Weighted clusters for the spin-1/2 Heisenberg model on the line graph of the tungsten carbide net, J = (1, 1, 1)

Spins 1/2 sit on the infinite line graph of the tungsten carbide net (a site on each of its bonds, with two sites joined if those bonds meet). Its 3D cell has six sites (A1 to A6), and A2(0,0,1) is A2 shifted by (0,0,1) cells. Each cell's 30 bonds form three symmetry classes:
class 1, J₁ = 1: A1–A2, A1–A2(0,0,1), A3–A5, A3–A5(0,0,−1), A4–A6, A4–A6(0,0,−1) (making chains)
class 2, J₂ = 1: A1–A3, A1–A3(1,0,1), A1–A4, A1–A4(1,1,1), A2–A5, A2–A5(1,0,−1), A2–A6, A2–A6(1,1,−1), A3–A6, A3–A6(0,1,−1), A4–A5, A4–A5(0,−1,−1) (making a connected net)
class 3, J₃ = 1: A1–A5, A1–A5(1,0,0), A1–A6, A1–A6(1,1,0), A2–A3, A2–A3(1,0,0), A2–A4, A2–A4(1,1,0), A3–A4, A3–A4(0,1,0), A5–A6, A5–A6(0,1,0) (making sheets)
H = Σ J Sᵢ·Sⱼ counts each bond once, with ħ = 1. Bound the ground-state energy per site, e.

Bounds are rounded outwards (lower ones down, upper ones up), and a tiny safety margin can shift even round values. Gaps and percentages come from the printed numbers.

Let c₁, c₂, c₃ be the means of ⟨S·S⟩ over each class. Then e = c₁ + 2c₂ + 2c₃. Adding angular momenta shows 2c₁ + 4c₂ + 4c₃ ≥ −3/2 on a 5-site simplex (A1, A3, A4, A5, A6). Multiplying by 0.5 gives e ≥ −0.7500.

Any state bounds e from above. These repeat a unit along the given cell vectors, perhaps with commuting or disjoint gates on top, so that interval arithmetic can evaluate them on the infinite lattice.
optimized unit | repeated by | e ≤
six unentangled spins | (1,0,0) (0,1,0) (0,0,1) | −0.25 + 10⁻⁶
six spins with 30 commuting gates exp(−iθSᶻSᶻ), one a bond, in local axes | (1,0,0) (0,1,0) (0,0,1) | −0.4506
one 12-site cluster | (1,1,−1) (1,0,0) (0,1,1) | −0.4512
one 12-site cluster joined by three 4-site gates | (1,0,0) (0,1,0) (0,0,2) | −0.4928

For Anderson's cluster bound, spread one cell's total couplings, 6 for c₁, 12 for c₂ and 12 for c₃, over the matching terms in a cluster, to make an operator W. Averaged over its symmetry copies, ⟨W⟩ = 6e in the ground state, so e ≥ λ/6 for its lowest eigenvalue λ. The weights can be tuned, and other terms added with weights that cancel over equivalent places, since neither changes that average. These are six of 50 clusters tried with tuned weights, each the best trade-off of bound and simplicity in its size range, except IV, picked as a weaker contrast:
I, A1 with four of its ten neighbours: A1, A5, A6, A3, A4
II, a tetrahedron with two of its 22 neighbours and two further sites: A1, A2, A3, A5, A4, A6, A4(0,0,1), A6(0,0,−1)
III, A1 with its ten neighbours: A1, A2, A2(0,0,1), A5, A6, A5(1,0,0), A6(1,1,0), A3, A4, A3(1,0,1), A4(1,1,1)
IV, a class-3 triangle with six of its 18 neighbours and three further sites: A1, A5, A6, A2, A3, A4, A2(0,0,1), A3(0,0,1), A4(0,0,1), A1(0,0,1), A5(0,0,1), A6(0,0,1)
V, A1 with its ten neighbours and two further sites: A1, A2, A2(0,0,1), A1(0,0,1), A1(0,0,−1), A5, A6, A5(1,0,0), A6(1,1,0), A3, A4, A3(1,0,1), A4(1,1,1)
VI, A1 with its ten neighbours and four further sites: A1, A2, A2(0,0,1), A5, A6, A5(1,0,0), A6(1,1,0), A3, A4, A3(1,0,1), A4(1,1,1), A5(0,0,−1), A6(0,0,−1), A5(1,0,1), A6(1,1,1)

The table has certified lower bounds on e, with the number of free weights in brackets. The gap is from a row's best bound to the best trial state's energy, relative to that energy's magnitude, 0.4928.
cluster | sites | bonds by class | equal weights | tuned weights | added pair terms | added four-site terms | gap | seconds
I | 5 | 2+4+4 | −0.7501 | −0.7501 (3) | none free | −0.7501 (4) | 52% | <0.1
II | 8 | 5+6+6 | −0.9087 | −0.7501 (4) | none free | −0.7501 (13) | 52% | 0.3
III | 11 | 6+12+12 | −0.6667 | −0.6001 (6) | none free | −0.5995 (23) | 22% | 0.3
IV | 12 | 9+12+12 | −0.8641 | −0.7501 (2) | none free | −0.7501 (4) | 52% | 0.4
V | 13 | 8+12+12 | −0.8040 | −0.6001 (7) | −0.6001 (11) | not run | 22% | 0.9
VI | 15 | 10+12+14 | −0.9622 | −0.6001 (8) | −0.6001 (13) | not run | 22% | 14
On III, tuned weights close 38% of the gap from −0.6667, added pair terms none and added four-site terms 0.35%. The 11 sites of III beat the 12 of IV by 0.1506.

Number the sites of III from 1 to 11. Each row's terms share its weight evenly.
for | terms | equal weight | mean in a ground state of that W | tuned weight
c₁ | 1–2, 1–3 | 2 | −0.139 | 3.6
c₁ | 4–8, 5–9, 6–10, 7–11 | 4 | −0.186 | 2.4
c₂ | 1–8, 1–9, 1–10, 1–11 | 4 | −0.082 | 7.2
c₂ | 2–4, 2–5, 3–6, 3–7 | 4 | −0.133 | 2.4
c₂ | 4–9, 5–8, 6–11, 7–10 | 4 | −0.079 | 2.4
c₃ | 1–4, 1–5, 1–6, 1–7 | 4 | −0.098 | 7.2
c₃ | 2–8, 2–9, 3–10, 3–11 | 4 | −0.137 | 2.4
c₃ | 4–5, 6–7 | 2 | −0.205 | 1.2
c₃ | 8–9, 10–11 | 2 | −0.225 | 1.2
Equal weights let c₃ be −0.225 on 8–9 but −0.098 on the equivalent 1–4. Tuning gives these two terms the weights 0.60 and 1.8, and both means become −0.109 in a mixture of the tuned W's lowest states. For total Sᶻ = 1/2, 3/2, 5/2, 7/2, 9/2, W's lowest levels are −3.6000, −3.6000, −3.6000, −3.0000, −2.4000, and no other sector goes below the least of them. With these rounded weights, interval Cholesky factorization proves W ≥ −3.6001, so e ≥ −0.6001.

The best lower bound is the table's entry for III with added four-site terms, whose certificate isn't printed. So −0.5995 ≤ e ≤ −0.4928, which is 0.2428 to 0.3495 below the unentangled state's −0.25.
uncertified mean | optimum of cluster III | best trial state | difference × coefficient in e
c₁ | −0.1329 | −0.1554 | −0.0225
c₂ | −0.1221 | −0.0595 | 0.1252
c₃ | −0.1111 | −0.1093 | 0.0036
The last column adds up to 0.1063, which differs from cluster III's gap of 0.1067 owing to rounding.

Retuning cluster III, without added terms, at other values of J₂ gives these bounds, beside its uncertified means:
J₂ | e ≥ | c₁ | c₂ | c₃
0.25 | −0.7069 | −0.40 | 0.12 | −0.18
0.5 | −0.6554 | −0.37 | 0.09 | −0.19
0.75 | −0.6179 | −0.33 | 0.06 | −0.19
1.25 | −0.7409 | −0.13 | −0.30 | 0.07
1.5 | −0.8983 | −0.15 | −0.32 | 0.11
2 | −1.2345 | −0.17 | −0.34 | 0.16
Used as a trial state at another J₂, the original ground state has energy e + (2c₂)(J₂ − 1), which can't be below that row's bound. Since e ≤ −0.4928, J₂ = 2 gives c₂ ≥ (−1.2345 + 0.4928)/2 ≥ −0.371 and J₂ = 0.25 gives c₂ ≤ (−0.7069 + 0.4928)/(−1.5) ≤ 0.143.